Pairing of 4 active electrons in levels of a periodic 4×6 tight-binding lattice: quasi-spin bounds

Above four frozen levels, the model keeps four levels at ε = 0, 1, 2, 3 (in model units), with room for Ω = 2, 6, 2, 2 time-reversed pairs. All 4 electrons are paired (seniority 0). With p_j pairs in level j, and S₊ = Σ S_j₊ creating a pair in any state,
H = 2 p₂ + 4 p₃ + 6 p₄ − G S₊S₋, G = 1.5.
Bound the lowest energy E in this sector.

Bounds are rounded outwards (lower ones down, upper ones up), and the terms that go into them to the safe side. Gaps come from the printed numbers, unless stated otherwise.

The levels are quasi-spins 1, 3, 1, 1, with S_j₊S_j₋ = p_j(Ω_j − p_j + 1). The Fermi sea p = (2, 0, 0, 0) gives E ≤ 0 − 1.5·(2·1) = −3. The total quasi-spin is ≤ 6, so its Casimir gives S₊S₋ ≤ 2·11 = 22 and E ≥ 0 − 1.5·22 = −33. The state φ that attains 22 fills each level to 1/6, and has energy (1/6)·32 − 33 ≤ −27.66.

Cooper pairs as bosons. Since p_j ≥ S_j₊S_j₋/Ω_j, Cauchy–Schwarz shows that each pair has at least the energy z, for any z < 0 with G Σ Ω_j/(2ε_j − z) ≤ 1. At z = −15.522 that sum is 1.5·(2/15.522 + 6/17.522 + 2/19.522 + 2/21.522) < 1, so E ≥ 2·(−15.522) ≥ −31.05.

Two-level pieces. Write H as a sum of three pieces, each with one step of the spectrum and a share of G, so that E is at least the sum of their minima. With q pairs above level k, a piece is tridiagonal in q, for two quasi-spins that Perron–Frobenius makes maximal.
k | piece | quasi-spins | q | lowest ≥
1 | 2 q − 0.57 S₊S₋ | 1, 5 | 0 to 2 | −9.379
2 | 2 q − 0.555 S₊S₋ | 4, 2 | 0 to 2 | −11.099
3 | 2 q − 0.375 S₊S₋ | 5, 1 | 0 to 2 | −7.762
Piece 1 has diagonal (−1.14, −4.84, −6.26) and off-diagonal −0.57·(√20, 6). Shifted by 9.379, its pivots are 8.24, 3.75, 0.00022 > 0.
Piece 2 has diagonal (−7.77, −4.66, 0.67) and off-diagonal −0.555·(√56, √48). Shifted by 11.099, its pivots are 3.33, 1.26, 0.011 > 0.
Piece 3 has diagonal (−6.75, −2.5, 3.25) and off-diagonal −0.375·(6, √20). Shifted by 7.762, its pivots are 1.01, 0.260, 0.18 > 0.
Summing all three, E ≥ −28.240.

Schur complement. The state φ draws 2 of 12 places without replacement, so its energy variance is (2·10/11)·[128/12 − (32/12)²] ≤ 6.465. Orthogonal to φ the quasi-spin is ≤ 5, so S₊S₋ ≤ 1·10 and H ≥ 0 − 1.5·10 = −15. With φ's energy rounded down, the lower root of (−27.667 − E)(−15 − E) = 6.465 gives E ≥ −28.159.

Barta. No off-diagonal element of H is positive, so E is at least the least local energy Hψ/ψ of any ψ > 0. With the amplitude Π x_j^p_j on each placement of the 2 pairs, Hψ/ψ = Σ 2ε_j p_j − G[2 + (Σ p_j/x_j)(Σ (Ω_j − p_j) x_j)]. For x = 1, 0.8859, 0.7951, 0.7212, the five lowest of the 10 fillings p and the highest are
(0, 0, 0, 2): 12 − 1.5·(2 + 2.773156·8.9056) ≥ −28.0450
(0, 0, 2, 0): 8 − 1.5·(2 + 2.515407·8.7578) ≥ −28.0442
(2, 0, 0, 0): 0 − 1.5·(2 + 2·8.348) ≥ −28.0440
(0, 2, 0, 0): 4 − 1.5·(2 + 2.257592·8.5762) ≥ −28.0424
(0, 0, 1, 1): 10 − 1.5·(2 + 2.644282·8.8317) ≥ −28.0303
(1, 0, 0, 1): 6 − 1.5·(2 + 2.386578·8.6268) ≥ −27.8828
So E ≥ −28.0450.

The projected BCS state (S₁₊ + 0.89 S₂₊ + 0.8 S₃₊ + 0.72 S₄₊)²|0⟩/2! has a squared norm of about 37.6, the t² coefficient of (1 + t)² (1 + 0.7921 t)⁶ (1 + 0.64 t)² (1 + 0.5184 t)². It has ⟨p⟩ ≈ 0.430, 1.05, 0.287, 0.236 and, from unrounded values, Σ 2ε_j⟨p_j⟩ ≤ 4.65922 and ⟨S₊S₋⟩ ≥ 21.780415, so E ≤ 4.65922 − 1.5·21.780415 ≤ −28.0114. Barta's least and greatest local energies Hψ/ψ for a converged ψ > 0 (10 components, 10 ms) give −28.0116 ≤ E ≤ −28.0115, with ⟨p⟩ ≈ 0.431, 1.05, 0.286, 0.237. That upper bound is a gain of 25.0115 on the sea, of which this projected state misses 0.00040%.

The column G = 1.5 gives the gap from each lower bound above to −28.0115, as a share of that gain. The other two use their own gains, and retuned, unrounded bounds.
method | G = 0.375 | G = 1.5 | G = 6 | time
Casimir | 120% | 20% | 4.6% | <1 ms
bosons | 26% | 12% | 2.9% | 70 ms
two-level pieces | 17% | 0.91% | 0.052% | 30 ms
Schur | 51% | 0.59% | 0.0069% | <1 ms
Barta | 3.6% | 0.13% | 0.0075% | 10 ms